Bounds along a uniform stretch of BeH₃⁵⁺ (line)

Two electrons move in the continuum around fixed nuclei: Be, H(1), H(2) and H(3) lie on a line in that order, with spacing R. In atomic units Ĥ = h₁ + h₂ + 1/r₁₂ + 9.8333…/R, with h = −∇²/2 − 4/r_Be − 1/r_H(1) − 1/r_H(2) − 1/r_H(3), and the last term of Ĥ is the Coulomb energy among the centres. A third electron is also added, with its own h and repulsions. The point group is C∞v, of whose rotations about the z axis only multiples of 45° are used to sort the states. Enclose the lowest singlet, triplet, doublet and quartet at R = 0.8, 1.25 and 2.5, and the two-electron levels between those sizes.

Bounds are rounded outwards (lower ones down, upper ones up), with a²L rounded down and the tangents' coefficients up. Gaps come from the printed numbers.

Certified lower bounds on the lowest few levels of h are:

R | 1σ | 2σ | 1π | 3σ
0.8 | −10.332 | −5.322 | −3.893 | −3.633
1.25 | −9.476 | −4.305 | −3.347 | −3.183
2.5 | −8.739 | −3.009 | −2.718 | −2.602

The electrons' repulsion is positive, so filling those levels gives a lower bound, called bare. Bazley's bound restores part of the repulsion, by the Cauchy–Schwarz inequality 1/r₁₂ ≥ (Q r₁₂ Q)⁻¹ on a set Q of orbital pairs. Correlated Gaussians give the upper bound. If that lies below Bazley's bound ρ on the next level of the same symmetry (or a later one, if several are treated together), their residual, weighted by the inverse kinetic energy, gives a third lower bound (Temple and Lehmann). The lowest singlet has no node and so is totally symmetric, while for other spins the lower bounds are taken over every symmetry and Gaussians are tried in the likeliest. The leading configurations' weights are uncertified. These first tables omit the Coulomb energy among the centres, and give in brackets the gap to the upper bound as a share of the trial function's mean electron repulsion W.

R | lowest singlet found | W | bare | Bazley | ρ | best enclosure
0.8 | ¹Σ⁺ (1σ)² 98% | 2.169 | −20.664 | −18.541 (9.6%) | −14.694 | [−18.33259419, −18.33258636] (0.00036%)
1.25 | ¹Σ⁺ (1σ)² 98% | 2.180 | −18.952 | −16.832 (10%) | −12.984 | [−16.6124764, −16.6124582] (0.00083%)
2.5 | ¹Σ⁺ (1σ)² 98% | 2.190 | −17.478 | −15.282 (7.2%) | −11.081 | [−15.12354557, −15.12354084] (0.00022%)

R | lowest triplet found | W | bare | Bazley | ρ | best enclosure
0.8 | ³Σ⁺ 1σ 2σ 97% | 0.804 | −15.654 | −14.811 (1.7%) | −13.275 | [−14.797366, −14.797168] (0.025%)
1.25 | ³Σ⁺ 1σ 2σ 95%, 1σ 3σ 4% | 0.684 | −13.781 | −13.046 (1.4%) | −12.164 | [−13.036750, −13.036427] (0.047%)
2.5 | ³Σ⁺ 1σ 2σ 87%, 1σ 4σ 11% | 0.545 | −11.748 | −11.114 (1.7%) | −10.67 | [−11.105467, −11.104995] (0.087%)

R | lowest doublet found | W | bare | Bazley | ρ | best enclosure
0.8 | ²Σ⁺ | 3.639 | −25.986 | −22.212 (6.4%) | −20.798 | [−21.9923, −21.9783] (0.38%)
1.25 | ²Σ⁺ | 3.316 | −23.257 | −19.757 (7.0%) | −19.018 | [−19.5462, −19.5239] (0.67%)
2.5 | ²Σ⁺ | 2.975 | −20.487 | −17.183 (5.5%) | −16.914 | [−17.0978, −17.0199] (2.6%)

R | lowest quartet found | W | bare | Bazley | ρ | best enclosure
0.8 | ⁴Π | 2.214 | −19.547 | −17.162 (1.9%) | −16.274 | [−17.162, −17.120] (1.9%)
1.25 | ⁴Σ⁺ | 1.638 | −17.128 | −15.238 (1.8%) | −14.874 | [−15.238, −15.209] (1.8%)
2.5 | ⁴Σ⁺ | 1.134 | −14.466 | −12.729 (1.4%) | −12.611 | [−12.729, −12.713] (1.4%)

R | triplet − singlet with Bazley's bounds | with the best
0.8 | [3.52158636, 3.743832] | [3.53522036, 3.53542619]
1.25 | [3.5664582, 3.795573] | [3.5757082, 3.5760494]
2.5 | [4.00954084, 4.177005] | [4.01807384, 4.01855057]

Scaling lengths by R turns R²Ĥ into a kinetic energy plus R times a fixed potential, so for the total energy R²E is concave. At each size a, adding the centres' unrounded energy gives totals L ≤ E ≤ U. Chords of a²L bound R²E from below, and the trial function, of kinetic energy T, gives the tangent a²T + a(U − T)R from above. U is raised by 0.0001, which covers the rounding of T for R ≥ a/2.

a | singlet [L, U] | T | a²L | tangent | halfway to the next size
0.8 | [−6.0410, −6.0408] | 13.5474 | −3.8663 | 8.6704 − 15.6705R | E(1.025) ∈ [−8.4, −7.0]
1.25 | [−8.7459, −8.7456] | 13.5883 | −13.6655 | 21.2318 − 27.9173R | E(1.875) ∈ [−11.9, −8.8]
2.5 | [−11.1903, −11.1901] | 13.6515 | −69.9394 | 85.3219 − 62.1040R | —

a | triplet [L, U] | T | a²L | tangent | halfway to the next size
0.8 | [−2.5057, −2.5054] | 10.3586 | −1.6037 | 6.6296 − 10.2912R | E(1.025) ∈ [−4.61, −3.73]
1.25 | [−5.1701, −5.1696] | 9.5841 | −8.0783 | 14.9752 − 18.4421R | E(1.875) ∈ [−7.6, −5.5]
2.5 | [−7.1722, −7.1715] | 8.9252 | −44.8263 | 55.7825 − 40.2417R | —